Raising a lower bound one operator at a time: 7 electrons in 5 orbitals of H₂N···H···SH with H1 1.02 Å from N and 2.62 Å from S

The reacting complex H₂N···H···SH, with H1 1.02 Å from N and 2.62 Å from S, in a straight line. We keep 7 electrons in 5 localized ROHF/6-31G orbitals of the doublet, and freeze the other 20. Filled in the mean field: 1 = σ(H1–N), 2 = sp(N), 3 = p(S). Half filled: 4 = p′(S). Empty: 5 = σ*(H1–N).

Let a_p and b_p remove an up and a down electron from orbital p, and E_pq = a_p†a_q + b_p†b_q. Then H = Σ h_pq E_pq + ½ Σ (pq|rs) (E_pq E_rs − δ_qr E_ps) is defined by these rounded integrals, with h_pq = h_qp and (pq|rs) = (qp|rs) = (rs|pq). Any others are set to zero. That can drop small repulsion integrals. With that and the rounding, this H is only a model of the active space. Energies are in millihartree.
h11 = −3071, h22 = −2593, h33 = −1899, h44 = −1952, h55 = −2098, h12 = −143, h13 = −1, h14 = −45, h15 = 205, h23 = 2, h24 = 6, h25 = 72, h34 = 15, h35 = −17, h45 = 60
(11|11) = 745, (11|22) = 521, (11|33) = 173, (11|44) = 188, (11|55) = 675, (22|22) = 716, (22|33) = 138, (22|44) = 147, (22|55) = 499, (33|33) = 468, (33|44) = 420, (33|55) = 187, (44|44) = 477, (44|55) = 205, (55|55) = 667
(12|12) = 37, (14|14) = 3, (15|15) = 173, (25|25) = 29, (34|34) = 26, (45|45) = 7
(11|12) = 17, (11|13) = −2, (11|14) = 32, (11|15) = −37, (11|24) = −6, (11|25) = −31, (11|34) = −5, (11|35) = 11, (11|45) = −32, (22|12) = 38, (22|13) = −3, (22|14) = 25, (22|15) = −135, (22|24) = −14, (22|25) = −5, (22|34) = −3, (22|35) = 8, (22|45) = −29, (33|14) = −12, (33|15) = 24, (33|24) = 7, (33|25) = −6, (33|35) = −9, (33|45) = 24, (44|14) = −14, (44|15) = 28, (44|24) = 8, (44|25) = −7, (44|35) = −7, (44|45) = 28, (55|12) = 9, (55|14) = 24, (55|15) = −4, (55|24) = −6, (55|25) = −25, (55|34) = −6, (55|35) = 11, (55|45) = −31
(12|15) = −15, (12|24) = 2, (12|25) = −25, (13|15) = 4, (14|15) = −13, (14|45) = −3, (15|24) = 5, (15|25) = −8, (15|34) = −2, (15|45) = 8, (24|25) = −3, (34|35) = 2, (35|45) = −2

E₀ is the lowest energy of this finite-basis H for N↑ = 4 up and N↓ = 3 down electrons. Write u_p = a_p†a_p and d_p = b_p†b_p for the occupations. ⟨H⟩ is linear in the moments, the expectation values of normal-ordered products, which make up the reduced density matrices (RDMs). As H is real, we can take the state to be real, so that a product and its adjoint have the same moment. Minimizing ⟨H⟩ over all values of the moments that meet a chosen set of necessary conditions is a semidefinite program, and gives a lower bound (the variational 2-RDM method, or bootstrap).

The N-representability conditions that we impose are:
- Sum rules: ⟨(N↑ − 4)X⟩ = ⟨(N↓ − 3)X⟩ = 0, where X is 1, a_p†a_q or b_p†b_q.
- Box bounds: a product of occupations has a moment between 0 and 1, and any other moment is within ±0.5.
- ⟨A†A⟩ ≥ 0 for each single operator A that is a product of one or two creators or annihilators.
- The square O†O has ⟨O†O⟩ ≥ 0 for every real combination O of the operators in a chosen basis, so that their moment matrix ⟨A†B⟩ is positive semidefinite. It has a block for each way of changing N↑ and N↓: a†a (with b†b and 1), a†b, b†a, aa, ba, bb, a†a†, a†b†, b†b†, a, b, a† and b†. Complete blocks give the P (pair), Q (hole pair) and G (particle–hole) conditions.

This H is small enough to diagonalize, so we do that first. To make a trial state, we take the main kets of the exact lowest state, and optimize and round their amplitudes. This trial state, which we don't normalize, gives an upper bound. In its kets, pq creates the singlet pair a_p†b_q† + a_q†b_p†, pp creates a_p†b_p†, and a lone p creates a_p†.
ψ = 200|11 22 33 4⟩ − 112|11 22 44 3⟩ − 18|22 33 55 4⟩ + 10|22 44 55 3⟩ − 3|11 33 55 4⟩ − 3|22 33 44 5⟩ + 2|11 44 55 3⟩ − 2|12 33 55 4⟩ + |12 44 55 3⟩ + |15 33 44 2⟩ − |22 33 45 1⟩ + |22 33 55 1⟩
Its energy is U ≈ −10431.412, and its correlation energy, counted from its first ket, is 17.4. The orbitals hold 1.98, 2.00, 1.76, 1.24 and 0.02 electrons. By the gap we mean U minus the lower bound, and by a gain or loss a rise or fall of the lower bound. We also solve with complete blocks beforehand, and use that bound and E₀ to judge our progress and decide when to stop.

We start with the operators that come nearest to annihilating ψ, those whose ⟨A†A⟩ in ψ is under 0.5 times its average over all states with this number and spin:
Block a†a: all but the constant, u1, u2, u3, u4, a5†a1, a5†a2, a5†a3, a5†a4, d1, d2, b3†b1, b3†b2, d3, b3†b4, b4†b1, b4†b2, b4†b3, b5†b1, b5†b2, b5†b3 and b5†b4
Block a†b: all but a5†b1, a5†b2, a5†b3 and a5†b4
Block b†a: b1†a1, b1†a2, b1†a3, b1†a4, b1†a5, b2†a1, b2†a2, b2†a3, b2†a4, b2†a5, b3†a5, b4†a5, b5†a5
Block aa: a5a1, a5a2, a5a3, a5a4
Block ba: b4a1, b5a1, b4a2, b5a2, b4a3, b5a3, b4a4, b5a4, b1a5, b2a5, b3a5, b4a5, b5a5
Block bb: b5b1, b5b2, b4b3, b5b3, b5b4
Block a†b†: all but a5†b3†, a5†b4† and a5†b5†
Block b†b†: all but b3†b5† and b4†b5†
Block a: a5
Block b: b4, b5
Block a†: all but a5†
Block b†: b1†, b2†
The bound is then −10696.0.

At each step we look for single operators or small groups that would rule out the current minimizer, and shortlist them, mainly by cheap estimates that use ψ. We try each candidate by solving again, and keep the one that raises the bound most per operator. Those that we show or work through are picked afterwards: the winner, and a sample that favours large gains and violations. Choices are made before rounding, and ties or very near ties are broken arbitrarily. Gains, losses and computed bounds follow from the rounded gaps, so a very small gain or loss shows as zero. Moments, matrix entries, weights and other diagnostics are each rounded from unrounded values, so they can disagree in the last digits, or show as zero when small. Numbers are computed in floating point unless they are called proved. Proved bounds are rounded outwards, and the windows between them come from the printed numbers, as do percentages. By the minimizer we mean the optimal moments, taken near their analytic centre if they aren't unique.

The dual solution is a certificate: it writes ⟨H⟩ as the bound plus nonnegative terms, such as weighted squares. A term's slack is its value in ψ, so the slacks add up to the gap and show where the bound, or ψ, falls short. In a tight certificate, an operator's square can therefore have a large weight only if the operator nearly annihilates ψ. A certificate's split into squares isn't unique, so squares that we quote in different places can come from different splits. In tables, O combines the new operators, and perhaps some already in the basis, so that its square has a negative average at the minimizer.

Step 1. The gap is 264.6. We try 29 candidates, and show 10.
Slack in each block or other part of the certificate, leaving out any that rounds to zero: box bounds 249, single operators 3, a†a 4, a†b 2, ba 4, a†b† 2, b†b† 1.
The off-diagonal moments that lower the minimizer's energy most, relative to ψ, are ⟨a1†a5⟩ = −0.5 (0.00 in ψ; coefficient 410 in ⟨H⟩, counting every term with this moment), ⟨a1†b1†b5a5⟩ = −0.5 (−0.09 in ψ; coefficient 346 in ⟨H⟩), ⟨u2b1†b5⟩ = 0.5 (0.00 in ψ; coefficient −270 in ⟨H⟩) and ⟨d2b1†b5⟩ = 0.5 (0.00 in ψ; coefficient −220 in ⟨H⟩).
add | O | ⟨O†O⟩ | in ψ | gain
a5†a1 | a5†a1 + b1†b3 + b1†b5 − b2†b5 | −2.0 | 0.80 | 166.6
a5†b1 | a5†b1 − 0.8 a1†b3 + 0.8 a1†b4 − 0.8 a1†b5 − 0.8 a4†b5 | −2.2 | 0.82 | 187.7
a5†b2 | a1†b4 − a1†b5 − a2†b4 − a5†b2 | −2.0 | 1.0 | 48.7
b4†a1 | b1†a1 + b1†a5 + 0.7 b4†a1 | −0.91 | 0.36 | 26.6
b5†a1 | b1†a1 − b1†a5 + 0.7 b5†a1 | −0.91 | 0.36 | 136.5
b5†a2 | b1†a2 + b1†a5 + 0.7 b5†a2 | −0.91 | 0.48 | 37.6
b1a1 | b4a1 + b5a1 − 0.7 b1a1 | −0.91 | 0.72 | 160.5
b2a2 | b4a2 + b5a2 + 0.7 b2a2 | −0.91 | 0.73 | 33.0
a5†b4† | a5†b4† + 0.8 a1†b2† − 0.8 a2†b2† + 0.8 a3†b3† − 0.8 a4†b1† | −2.2 | 0.74 | 36.8
a5†b5† | a5†b5† + 0.8 a1†b1† − 0.8 a2†b1† + 0.8 a2†b2† − 0.8 a4†b3† | −2.2 | 0.82 | 211.8
We keep a5†b5†, which puts a pair into σ*(H1–N). To see why a1†b1† and a5†b5† go together, note that a1†b1†|22 33 55 4⟩ = a5†b5†|11 22 33 4⟩. These kets have amplitudes −18 and 200 in ψ, so they cancel in a1†b1† + 0.09 a5†b5†. Its square averages to 0.00017 in ψ, against 0.0082 for a1†b1† alone. The new certificate has a5†b5† in the square of a1†b1† + 0.17 a2†b2† + 0.12 a5†b5† + 0.05 a1†b4† + …, with weight 1393, and its cross terms with a5†b5† supply all of the coefficient 346 of ⟨a1†b1†b5a5⟩ in ⟨H⟩.

Step 2. The gap is 52.8. We try 29 candidates, and show 9.
Terms with most slack, taking at most one from each block: 26(0.5 − ⟨a1†b1†b4a5⟩) has 13; 10(0.5 + ⟨a1†b2†b4a5⟩) has 5.
Off the diagonal, the energy is lowered most by ⟨b1†b4⟩ = 0.50 (0.00 in ψ; coefficient −90 in ⟨H⟩), ⟨u4b1†b4⟩ = 0.50 (0.00 in ψ; coefficient −28 in ⟨H⟩), ⟨a1†b1†b4a5⟩ = 0.5 (0.01 in ψ; coefficient −26 in ⟨H⟩) and ⟨d3b1†b4⟩ = 0.50 (0.00 in ψ; coefficient −24 in ⟨H⟩).
The minimizer has ⟨u2d4⟩ = 1.00 (0.24 in ψ), ⟨a2†b2†b4a5⟩ = 0.5 (0.00 in ψ; coefficient −6 in ⟨H⟩), ⟨d2⟩ = 1.00, ⟨d4⟩ = 1.00 and ⟨u5d2⟩ = 0.01. For O = a2†b4 + 0.4 a5†b2,
⟨O†O⟩ = [⟨d4⟩ − ⟨u2d4⟩] + 0.16[⟨d2⟩ − ⟨u5d2⟩] − 0.8⟨a2†b2†b4a5⟩ = 0.00 + 0.16 − 0.40 = −0.24, against 0.16 in ψ.
Adding a5†b2 would constrain ⟨a1†b2†b4a5⟩ and ⟨a2†b2†b4a5⟩, whose box-bound terms have slack 5 + 3 = 8. It gains 7.0.
Other candidates:
add | O | ⟨O†O⟩ | in ψ | gain
a5†a1 | b1†b3 + b2†b4 + 0.7 a5†a1 | −0.90 | 0.48 | 23.5
b4†b3 | b4†b3 + 0.7 a3†a5 − 0.7 b1†b5 | −1.4 | 0.77 | 12.8
a5†b1 | a1†b3 − a4†b4 − 0.7 a5†b1 | −0.90 | 0.48 | 22.5
a5†b3 | a3†b4 − a5†b3 | −1.0 | 0.75 | 5.1
b3†a1 | b1†a5 − 0.4 b3†a1 | −0.23 | 0.041 | 4.9
b4†a1 | b3†a5 + b4†a1 | −1.0 | 0.76 | 23.3
a5†b3† | a1†b1† + 0.4 a5†b3† | −0.23 | 0.041 | 5.6
a5†b4† | a5†b4† − 0.7 a4†b1† + 0.7 a5†b1† | −1.4 | 0.75 | 33.2
We keep a5†b4†, which puts a pair into p′(S) and σ*(H1–N).

Step 3. The gap is 19.62. We try 29 candidates, and show 12.
Terms with most slack: 10(0.5 − ⟨b1†b2†b5b4⟩) has 5; 8.0(0.5 + ⟨a1†b1†b3a5⟩) has 3.9.
(a) The minimizer has ⟨b1†b4†b5b3⟩ = −0.5 (0.00 in ψ; coefficient 4 in ⟨H⟩), ⟨d1d4⟩ = 0.93 and ⟨d3d5⟩ = 0.00. For O = b5b3 + 0.4 b4b1,
⟨O†O⟩ = ⟨d3d5⟩ + 0.16⟨d1d4⟩ + 0.8⟨b1†b4†b5b3⟩ = 0.00 + 0.15 − 0.40 = −0.25, against 0.043 in ψ.
Adding b4b1 would constrain ⟨b1†b4†b5b3⟩, whose box-bound term has slack 2.0. It gains 1.91.
(b) The minimizer has ⟨b1†b2†b5b4⟩ = 0.5 (0.00 in ψ; coefficient −10 in ⟨H⟩) and ⟨d4⟩ = 0.95 (0.24 in ψ). For A = b1†b2† and B = b4†b5†,
⟨A†A⟩ = 1 − ⟨d1⟩ − ⟨d2⟩ + ⟨d1d2⟩ = 0.00
⟨A†B⟩ = ⟨b1†b2†b5b4⟩ = 0.5, ⟨B†B⟩ = 1 − ⟨d4⟩ − ⟨d5⟩ + ⟨d4d5⟩ = 0.05
So O = A − 0.9B has ⟨O†O⟩ = −0.86, against 0.60 in ψ.
Adding b4†b5† would constrain ⟨b1†b2†b5b4⟩ and ⟨b1†b3†b5b4⟩, whose box-bound terms have slack 5.0 + 2.0 = 7.0. It gains 8.22.
Gains from other candidates: b3†b1 → 5.22; b4†b1 → 7.11; b4†b2 → 5.02; b4†b3 → 3.82; a5†b1 → 6.82; b1a1 → 6.66; b3a2 → 1.12; b3 → 1.12; b3† and b4† → 0.75; b3†, b4† and b5† → 0.96.
We keep b4†b5†, which puts a pair into p′(S) and σ*(H1–N). The new certificate has b4†b5† in the square of b1†b4† + 0.86 b1†b2† − 0.34 b1†b3† − 0.05 b4†b5† + …, with weight 113, and its cross terms with b4†b5† supply all of the coefficient −10 of ⟨b1†b2†b5b4⟩ in ⟨H⟩.

Step 4. The gap is 11.40. We try 29 candidates, and show 10.
Terms with most slack: 8.0(0.5 + ⟨a1†b1†b3a5⟩) has 3.9; 4.0(0.5 + ⟨b1†b4†b5b3⟩) has 2.0.
(a) The minimizer has ⟨b1†b4†b5b3⟩ = −0.5 (0.00 in ψ; coefficient 4 in ⟨H⟩), ⟨d1⟩ = 0.99, ⟨d5⟩ = 0.00, ⟨d1d3⟩ = 0.25 and ⟨d4d5⟩ = 0.00. For O = b4†b5 + 0.5 b3†b1,
⟨O†O⟩ = [⟨d5⟩ − ⟨d4d5⟩] + 0.25[⟨d1⟩ − ⟨d1d3⟩] + ⟨b1†b4†b5b3⟩ = 0.00 + 0.19 − 0.50 = −0.31, against 0.064 in ψ.
Adding b3†b1 would constrain ⟨a1†b1†b3a5⟩ and ⟨b1†b4†b5b3⟩, whose box-bound terms have slack 3.9 + 2.0 = 5.9. It gains 5.25.
(b) The minimizer has ⟨b1†b4†b5b3⟩ = −0.5 (0.00 in ψ; coefficient 4 in ⟨H⟩) and ⟨d3⟩ = 0.26 (0.76 in ψ). For A = b1†b3, B = b5†b4, C = b5†b3 and D = a5†a1,
⟨A†A⟩ = ⟨d3⟩ − ⟨d1d3⟩ = 0.01
⟨A†B⟩ = ⟨b1†b4†b5b3⟩ = −0.5, ⟨B†B⟩ = ⟨d4⟩ − ⟨d4d5⟩ = 0.75
⟨A†C⟩ = −⟨d3b1†b5⟩ = −0.01, ⟨B†C⟩ = ⟨b3†b4⟩ − ⟨d5b3†b4⟩ = 0.50, ⟨C†C⟩ = ⟨d3⟩ − ⟨d3d5⟩ = 0.26
⟨A†D⟩ = ⟨a1†b1†b3a5⟩ = −0.5, ⟨B†D⟩ = ⟨a1†b5†b4a5⟩ = 0.00, ⟨C†D⟩ = ⟨a1†b5†b3a5⟩ = 0.00, ⟨D†D⟩ = ⟨u1⟩ − ⟨u1u5⟩ = 0.99
So O = A + 0.6B − 0.4C + 0.3D has ⟨O†O⟩ = −0.72, against 0.10 in ψ.
Adding a5†a1, b5†b3 and b5†b4 would constrain ⟨a1†b1†b3a5⟩ and ⟨b1†b4†b5b3⟩, whose box-bound terms have slack 3.9 + 2.0 = 5.9. They gain 8.74, and separately they gain 6.63, 0.02 and 1.94.
(c) The minimizer has ⟨d3⟩ = 0.26 (0.76 in ψ), ⟨a1†b1†b3a5⟩ = −0.5 (−0.01 in ψ; coefficient 8 in ⟨H⟩), ⟨u1d3⟩ = 0.25 and ⟨u5d1⟩ = 0.00. For O = a1†b3 − 0.4 a5†b1,
⟨O†O⟩ = [⟨d3⟩ − ⟨u1d3⟩] + 0.16[⟨d1⟩ − ⟨u5d1⟩] + 0.8⟨a1†b1†b3a5⟩ = 0.01 + 0.16 − 0.40 = −0.23, against 0.16 in ψ.
Adding a5†b1 would constrain ⟨a1†b1†b3a5⟩, whose box-bound term has slack 3.9. It gains 6.70.
Gains from other candidates: a5†a1 → 6.63; b3†b4 → 2.49; b3†a1 → 4.83; b1a1 → 6.57; b3a2 → 0.04; b4b1 → 1.91; a5†b3† → 5.67.
We keep a5†b1, which moves an electron from σ(H1–N) to σ*(H1–N) and flips its spin. Note that a1†b5|22 33 55 4⟩ = −a5†b1|11 22 33 4⟩. These kets have amplitudes −18 and 200 in ψ, so they cancel in a1†b5 − 0.09 a5†b1. Its square averages to 0.000094 in ψ, against 0.0081 for a1†b5 alone. The new certificate has a5†b1 in the square of a1†b5 − 0.41 a1†b1 − 0.2 a2†b1 − 0.1 a5†b1 + …, with weight 537, and its cross terms with a5†b1 supply 106 of the coefficient 346 of ⟨a1†b1†b5a5⟩ in ⟨H⟩.

Step 5. The gap is 4.70. We try 29 candidates, and show 8.
Slack by part: box bounds 2.15, a†a 0.92, a†b 0.26, ba 0.25, a†b† 0.54, b†b† 0.58.
Off the diagonal, the energy is lowered most by ⟨a1†b1†b5a5⟩ = −0.097 (−0.089 in ψ; coefficient 346 in ⟨H⟩), ⟨b1†b4†b5b3⟩ = −0.5 (0.00 in ψ; coefficient 4 in ⟨H⟩), ⟨d4b1†b5⟩ = −0.029 (0.000 in ψ; coefficient 62 in ⟨H⟩) and ⟨d4a1†a5⟩ = −0.022 (0.000 in ψ; coefficient 56 in ⟨H⟩).
The minimizer has ⟨u3d3⟩ = 0.39 (0.76 in ψ), ⟨u3b3†b4⟩ = 0.499 (0.43 in ψ; coefficient 0 in ⟨H⟩), ⟨a3†b4†b3a5⟩ = −0.061 (0.00 in ψ; coefficient 4 in ⟨H⟩), ⟨u3d4⟩ = 0.61, ⟨u5d3⟩ = 0.01 and ⟨d3a3†a5⟩ = 0.000. For O = b3a5 − 0.9 b3a3 + 0.8 b4a3,
⟨O†O⟩ = ⟨u5d3⟩ + 0.81⟨u3d3⟩ + 0.64⟨u3d4⟩ − 1.8⟨d3a3†a5⟩ + 1.6⟨a3†b4†b3a5⟩ − 1.44⟨u3b3†b4⟩ = 0.010 + 0.316 + 0.390 + 0.000 − 0.098 − 0.719 = −0.101, against 0.16 in ψ.
Adding b3a3 gains 0.15.
Other candidates:
add | O | ⟨O†O⟩ | in ψ | gain
b3†b4 | b1†b5 − 0.6 b3†b4 | −0.37 | 0.092 | 2.29
b4†b3 | b1†b3 + 0.9 b4†b3 − 0.8 d4 | −0.10 | 0.16 | 0.60
b5†b4 | b1†b3 + 0.6 b5†b4 | −0.37 | 0.089 | 1.95
a5†b4 | a3†b3 − 0.1 a5†b4 | −0.0061 | 0.0024 | 0.23
b3†a1, b4†a1 | b1†a1 + 0.9 b4†a1 + 0.8 b3†a1 | −0.13 | 0.15 | 0.87
b4b1 | b5b3 + 0.6 b4b1 | −0.37 | 0.089 | 1.88
b3†b5† | b1†b4† + 0.6 b3†b5† | −0.37 | 0.089 | 2.71
We keep b3†b5†, which puts a pair into p(S) and σ*(H1–N). The operator b3†b5† + 0.6 b4†b5† puts an electron into the combination of orbitals φ3 + 0.6φ4 (where φ_p is orbital p), which already holds 1.00 down electrons. So its square averages to only 0.0012 in ψ, against 0.24 for b3†b5† alone. The new certificate has b3†b5† in the square of b1†b5† + 0.4 b1†b3† + 0.21 b1†b4† + 0.17 b3†b5† + 0.11 b4†b5† + …, with weight 55, and its cross terms with b3†b5† supply all of the coefficient 4 of ⟨b1†b4†b5b3⟩ in ⟨H⟩.

If a square averages to −v at the minimizer, forcing it up to zero should raise the bound by about kv²/2, where k is its stiffness. A new operator often gains more than that, since it allows other squares too. One extra solve gives the stiffness of every square: 1/k = gᵀ(∇²Φ)⁻¹g, where g is the gradient of that average with respect to the independent moments, and Φ = −μ Σ log det is the interior-point solver's barrier, summed over the blocks and scalar inequalities, at the central path's point with μ = gap/200. These estimates can be a poor guide, so we leave them out at steps where box bounds account for much of the gap.

Step 6. The gap is 1.994. We try 31 candidates, and show 10.
Slack by part: a†a 0.39, a†b 0.29, ba 0.25, a†b† 0.69, b†b† 0.37.
Terms with most slack: the square of a1†b1† − 0.59 a5†b1† − 0.51 a1†b5† − 0.27 a2†b5† + … with weight 251 has 0.42; the square of a2†a1 + 0.96 a3†a4 − 0.84 a4†a5 − 0.69 b1†b5 + … with weight 26 has 0.35.
The minimizer has ⟨a3†b4†b3a5⟩ = −0.06 (0.00 in ψ; coefficient 4 in ⟨H⟩) and ⟨u3d4⟩ = 0.52 (0.24 in ψ). For A = b4†a5, B = b3†a3, C = b4†a3 and D = b4†a1,
⟨A†A⟩ = ⟨u5⟩ − ⟨u5d4⟩ = 0.007
⟨A†B⟩ = −⟨a3†b4†b3a5⟩ = 0.062, ⟨B†B⟩ = ⟨u3⟩ − ⟨u3d3⟩ = 0.52
⟨A†C⟩ = ⟨a3†a5⟩ − ⟨d4a3†a5⟩ = 0.000, ⟨B†C⟩ = −⟨u3b3†b4⟩ = −0.442, ⟨C†C⟩ = ⟨u3⟩ − ⟨u3d4⟩ = 0.48
⟨A†D⟩ = ⟨a1†a5⟩ − ⟨d4a1†a5⟩ = 0.04, ⟨B†D⟩ = −⟨a1†b3†b4a3⟩ = 0, ⟨C†D⟩ = ⟨a1†a3⟩ − ⟨d4a1†a3⟩ = 0, ⟨D†D⟩ = ⟨u1⟩ − ⟨u1d4⟩ = 0.47
So O = A − 0.4B − 0.4C − 0.1D has ⟨O†O⟩ = −0.027, against 0.038 in ψ.
Adding b3†a3, b4†a1 and b4†a3 would give the enlarged matrix the lowest eigenvalue −0.023, whose eigenvector's square has stiffness 150, which suggests a gain of 0.040. They gain 0.100, and separately they gain 0.041, 0.000 and 0.000.
Other candidates:
add | lowest eigenvector of the enlarged matrix | eigenvalue −v | eigenvector's square in ψ | k | kv²/2 | gain
u2 | 0.6 a1†a5 + 0.6 b1†b5 + 0.3 b2†b3 − 0.1 u2 + … | −0.0021 | 0.016 | 9500 | 0.021 | 0.055
a5†a1 | 0.9 b1†b5 + 0.2 b1†b4 + 0.2 a1†a5 + 0.09 a5†a1 + … | −0.0046 | 0.0027 | 130 | 0.001 | 0.577
b3†b4 | 0.8 a3†a5 − 0.4 b1†b5 − 0.3 a1†a5 + 0.2 b3†b4 + … | −0.013 | 0.0092 | 4000 | 0.34 | 0.250
b4†b2 | 0.6 b1†b5 + 0.6 a1†a5 − 0.4 b2†b4 + 0.06 b4†b2 + … | −0.0012 | 0.0090 | 31000 | 0.022 | 0.045
a5†b4 | 0.8 a3†b3 + 0.4 a1†b4 − 0.2 a1†b3 − 0.1 a5†b4 + … | −0.011 | 0.0052 | 3500 | 0.21 | 0.304
b3†a1 | 0.7 b3†a5 − 0.4 b2†a1 + 0.4 b1†a1 + 0.1 b3†a1 + … | −0.0034 | 0.0026 | 21 | <0.001 | 0.096
b3a1 | 0.9 b4a5 + 0.3 b4a1 − 0.3 b3a1 + 0.2 b3a5 + … | −0.0068 | 0.012 | 420 | 0.010 | 0.041
b3a3 | 0.9 b3a5 + 0.4 b4a3 − 0.3 b3a3 − 0.06 b4a1 + … | −0.018 | 0.016 | 190 | 0.031 | 0.098
a5†b3† | 0.7 a3†b4† + 0.4 a5†b3† + 0.4 a5†b4† − 0.3 a1†b3† + … | −0.036 | 0.015 | 1.5 | 0.001 | 0.353
We keep a5†a1, which moves an electron from σ(H1–N) to σ*(H1–N). Note that b1†b5|22 33 55 4⟩ = a5†a1|11 22 33 4⟩. These kets have amplitudes −18 and 200 in ψ, so they cancel in b1†b5 + 0.09 a5†a1. Its square averages to 0.00015 in ψ, against 0.0082 for b1†b5 alone.

Step 7. The gap is 1.417. We try 29 candidates, and show 9.
(a) The minimizer has ⟨a3†b4†b3a5⟩ = −0.05 (0.00 in ψ; coefficient 4 in ⟨H⟩). For A = a3†a5 and B = b3†b4,
⟨A†A⟩ = ⟨u5⟩ − ⟨u3u5⟩ = 0
⟨A†B⟩ = ⟨a3†b4†b3a5⟩ = −0.048, ⟨B†B⟩ = ⟨d4⟩ − ⟨d3d4⟩ = 0.38
So O = A + 0.1B has ⟨O†O⟩ = −0.0058, against 0.0024 in ψ.
Adding b3†b4 would give eigenvalue −0.0095 and stiffness 3300, so we expect 0.15. It gains 0.243.
(b) The minimizer has ⟨d4⟩ = 0.39 (0.24 in ψ). For A = a3†b4†, B = a5†b3† and C = a5†b4†,
⟨A†A⟩ = 1 − ⟨u3⟩ − ⟨d4⟩ + ⟨u3d4⟩ = 0
⟨A†B⟩ = ⟨a3†b4†b3a5⟩ = −0.048, ⟨B†B⟩ = 1 − ⟨u5⟩ − ⟨d3⟩ + ⟨u5d3⟩ = 0.38
⟨A†C⟩ = −⟨a3†a5⟩ + ⟨d4a3†a5⟩ = 0.000, ⟨B†C⟩ = −⟨b3†b4⟩ + ⟨u5b3†b4⟩ = −0.43, ⟨C†C⟩ = 1 − ⟨u5⟩ − ⟨d4⟩ + ⟨u5d4⟩ = 0.61
So O = A + 0.5B + 0.3C has ⟨O†O⟩ = −0.027, against 0.0003 in ψ.
Adding a5†b3† would give eigenvalue −0.039 and stiffness 22, so we expect 0.017. It gains 0.399.
(c) The minimizer has ⟨d3⟩ = 0.62 (0.76 in ψ). For A = a3†b3 and B = a5†b4,
⟨A†A⟩ = ⟨d3⟩ − ⟨u3d3⟩ = 0
⟨A†B⟩ = −⟨a3†b4†b3a5⟩ = 0.048, ⟨B†B⟩ = ⟨d4⟩ − ⟨u5d4⟩ = 0.38
So O = A − 0.1B has ⟨O†O⟩ = −0.0058, against 0.0024 in ψ.
Adding a5†b4 would give eigenvalue −0.0093 and stiffness 2400, so we expect 0.10. It gains 0.228.
Gains from other candidates: u4 → 0.080; a5†b2 → 0.240; b3†a1 → 0.048; b3†a1 and b4†a1 → 0.215; b3†a3 → 0.031; b3a1 → 0.142.
We keep a5†b3†, which puts a pair into p(S) and σ*(H1–N). The operator a5†b3† + 0.6 a5†b4† puts an electron into the combination of orbitals φ3 + 0.6φ4, which already holds 1.00 down electrons. So its square averages to only 0.0012 in ψ, against 0.24 for a5†b3† alone.

Step 8. The gap is 1.018. We try 31 candidates, and show 10.
Terms with most slack: the square of b1†b5 + 0.49 b2†b1 − 0.48 a2†a1 + 0.28 b2†b5 + … with weight 265 has 0.20; the square of a1†b1† + 0.89 a2†b2† − 0.53 a2†b1† + 0.41 a4†b4† + … with weight 245 has 0.16.
(a) The minimizer has ⟨u2d5⟩ = 0.0090 (0.0082 in ψ) and ⟨a2†b2†b5a5⟩ = −0.022 (−0.016 in ψ; coefficient 58 in ⟨H⟩). For A = a2†b5, B = a5†b2 and C = a5†b1,
⟨A†A⟩ = ⟨d5⟩ − ⟨u2d5⟩ = 0.00021
⟨A†B⟩ = −⟨a2†b2†b5a5⟩ = 0.022, ⟨B†B⟩ = ⟨d2⟩ − ⟨u5d2⟩ = 0.99
⟨A†C⟩ = −⟨a2†b1†b5a5⟩ = −0.014, ⟨B†C⟩ = ⟨b1†b2⟩ − ⟨u5b1†b2⟩ = 0.00, ⟨C†C⟩ = ⟨d1⟩ − ⟨u5d1⟩ = 0.99
So O = A − 0.02B + 0.01C has ⟨O†O⟩ = −0.00046, against 0.000020 in ψ.
Adding a5†b2 would give eigenvalue −0.00077 and stiffness 520000, so we expect 0.15. It gains 0.209.
(b) The minimizer has ⟨a1†b4†b3a5⟩ = 0.034 (0.000 in ψ; coefficient −4 in ⟨H⟩). For A = a1†a5, B = b3†b4, C = b5†b1 and D = b4†b3,
⟨A†A⟩ = ⟨u5⟩ − ⟨u1u5⟩ = 0.0090
⟨A†B⟩ = ⟨a1†b4†b3a5⟩ = 0.034, ⟨B†B⟩ = ⟨d4⟩ − ⟨d3d4⟩ = 0.42
⟨A†C⟩ = ⟨a1†b1†b5a5⟩ = −0.093, ⟨B†C⟩ = −⟨b1†b3†b5b4⟩ = 0.02, ⟨C†C⟩ = ⟨d1⟩ − ⟨d1d5⟩ = 0.99
⟨A†D⟩ = ⟨a1†b3†b4a5⟩ = −0.018, ⟨B†D⟩ = 0, ⟨C†D⟩ = −⟨b1†b4†b5b3⟩ = 0.03, ⟨D†D⟩ = ⟨d3⟩ − ⟨d3d4⟩ = 0.57
So O = A − 0.1B + 0.1C + 0.03D has ⟨O†O⟩ = −0.0031, against 0.0035 in ψ.
Adding b3†b4, b4†b3 and b5†b1 would give eigenvalue −0.014 and stiffness 4300, so we expect 0.42. They gain 0.379, and separately they gain 0.090, 0.109 and 0.167.
Gains from other candidates: a5†a2 → 0.085; a5†a4 → 0.030; d3 → 0.084; b3†b4, b4†b2 and b4†b3 → 0.306; b4†b3 → 0.109; b5†b4 → 0.015; a5†b3 and a5†b4 → 0.130; b1a1 and b2a2 → 0.073.
We keep a5†b2, which moves an electron from sp(N) to σ*(H1–N) and flips its spin.

Step 9. The gap is 0.809. We try 31 candidates, and show 9.
add | eigenvector | −v | in ψ | k | kv²/2 | gain
u1 | 0.9 b1†b5 + 0.3 b2†b4 + 0.3 a1†a5 − 0.06 u1 + … | −0.0014 | 0.0039 | 31000 | 0.030 | 0.093
u3 | 0.9 b1†b5 + 0.3 b2†b4 + 0.3 a1†a5 − 0.06 u3 + … | −0.0014 | 0.0040 | 30000 | 0.029 | 0.093
d1 | 0.9 b1†b5 + 0.3 b2†b4 + 0.3 a1†a5 − 0.06 d1 + … | −0.0014 | 0.0040 | 30000 | 0.029 | 0.093
b3†b2, b4†b3, b5†b1 | 0.7 b1†b5 + 0.6 a1†a5 + 0.2 d4 − 0.2 b4†b3 + … | −0.011 | 0.0050 | 3900 | 0.24 | 0.447
b3†b4, b4†b3, b5†b1 | 0.7 a1†a5 + 0.6 b1†b5 + 0.2 d4 + 0.2 b2†b4 + … | −0.015 | 0.0063 | 3600 | 0.41 | 0.406
b3†b4, b5†b1 | 0.8 a1†a5 + 0.4 b1†b5 + 0.3 b2†b4 − 0.1 b2†b3 + … | −0.0083 | 0.0044 | 7700 | 0.27 | 0.331
b4†b3 | 0.9 b1†b5 + 0.3 a1†a5 + 0.2 d4 − 0.2 b4†b3 + … | −0.0071 | 0.0060 | 3200 | 0.081 | 0.094
b5†b1 | 0.9 a1†a5 − 0.3 b2†b3 + 0.2 b1†b5 + 0.1 b5†b1 + … | −0.0030 | 0.0014 | 19000 | 0.086 | 0.184
a5†b4 | 0.5 a4†b5 + 0.4 a1†b5 − 0.4 a5†b5 − 0.07 a5†b4 + … | −0.00076 | 0.0014 | 80000 | 0.023 | 0.080
We keep b5†b1, which moves an electron from σ(H1–N) to σ*(H1–N). Note that a1†a5|22 33 55 4⟩ = b5†b1|11 22 33 4⟩. These kets have amplitudes −18 and 200 in ψ, so they cancel in a1†a5 + 0.09 b5†b1. Its square averages to 0.00028 in ψ, against 0.0083 for a1†a5 alone.

Steps 10 and 11, showing only what we keep:
step | gap | add | O | ⟨O†O⟩ | in ψ | gain
10 | 0.625 | b4†b3 | b1†b5 + 0.2 d4 − 0.13 b4†b3 + 0.1 a5†a1 | −0.0042 | 0.00051 | 0.156
11 | 0.469 | b3†b2 | b1†b5 + 0.8 a1†a5 + 0.1 a5†a1 − 0.1 b3†b2 + 0.07 b5†b1 | −0.0015 | 0.0021 | 0.107

With 11 operators added, the bound is −10431.774 and the gap is 0.362. We stop here, because little is left to gain in this way.

To judge what completing one block would gain, we can add up kv²/2 over the negative eigenvectors that it would have at the last minimizer:
block | lowest eigenvalue | Σ kv²/2 | gain
a†a | −0.0050 | 0.037 | 0.226
a†b | −0.0022 | 0.009 | 0.061
b†a | 0 | 0 | 0.000
aa | 0.0004 | 0 | 0.000
ba | −0.0019 | 0.004 | 0.037
bb | 0.0002 | 0 | 0.000
a†a† | −0.00011 | 0.001 | 0.018
Completing every block, which gives all of P, Q and G, would leave a gap of 0.134. Adding the T1 and T2 conditions as well, ⟨O†O + OO†⟩ ≥ 0 for every cubic O, would leave 0.130.

To see which of the first 10 choices still matter, we take each out of the final basis in turn:
operators | gain when added | loss if removed now
a5†b5† | 211.8 | 4.88
a5†b4† | 33.2 | 0.234
b4†b5† | 8.22 | 0.233
a5†b1 | 6.70 | 0.180
b3†b5† | 2.71 | 1.604
a5†a1 | 0.577 | 0.421
a5†b3† | 0.399 | 0.323
a5†b2 | 0.209 | 0.195
b5†b1 | 0.184 | 0.208
b4†b3 | 0.156 | 0.171

The sum-of-squares certificate for the conditions that we chose, rounded to rational numbers and verified in exact arithmetic, proves E₀ ≥ −10431.774. These are some of its main squares:
weight | operator | slack
803 | a1†b1† − 0.44 a1†b5† + 0.15 a2†b2† + 0.12 a2†b5† + … | 0.017
713 | a1†b5 − 0.45 a1†b1 − 0.12 a4†b5 − 0.11 a4†b1 + … | 0.011
563 | a2†b5 + 0.24 a1†b1 + 0.14 a3†b2 + 0.12 a4†b1 + … | 0.014
421 | a2†b2† − 0.27 a3†b1† − 0.18 a3†b4† + 0.14 a4†b1† + … | 0.012
212 | b1†b5 − 0.56 a4†a1 + 0.49 a1†a5 − 0.37 a2†a1 + … | 0.079
126 | a2†a1 + 0.58 a1†a5 + 0.52 a2†a5 − 0.39 d5 + … | 0.016
Since a1†b1† puts an electron into the nearly full σ(H1–N), it nearly annihilates ψ, and its square averages to only 0.0082 there.

With the trial state, we have proved −10431.774 ≤ E₀ ≤ −10431.411, a window of 0.363, or 2.1% of ψ's correlation energy. Our earlier diagonalization gave E₀ ≈ −10431.542, so the lower bound is off by 0.232 and the upper by 0.131.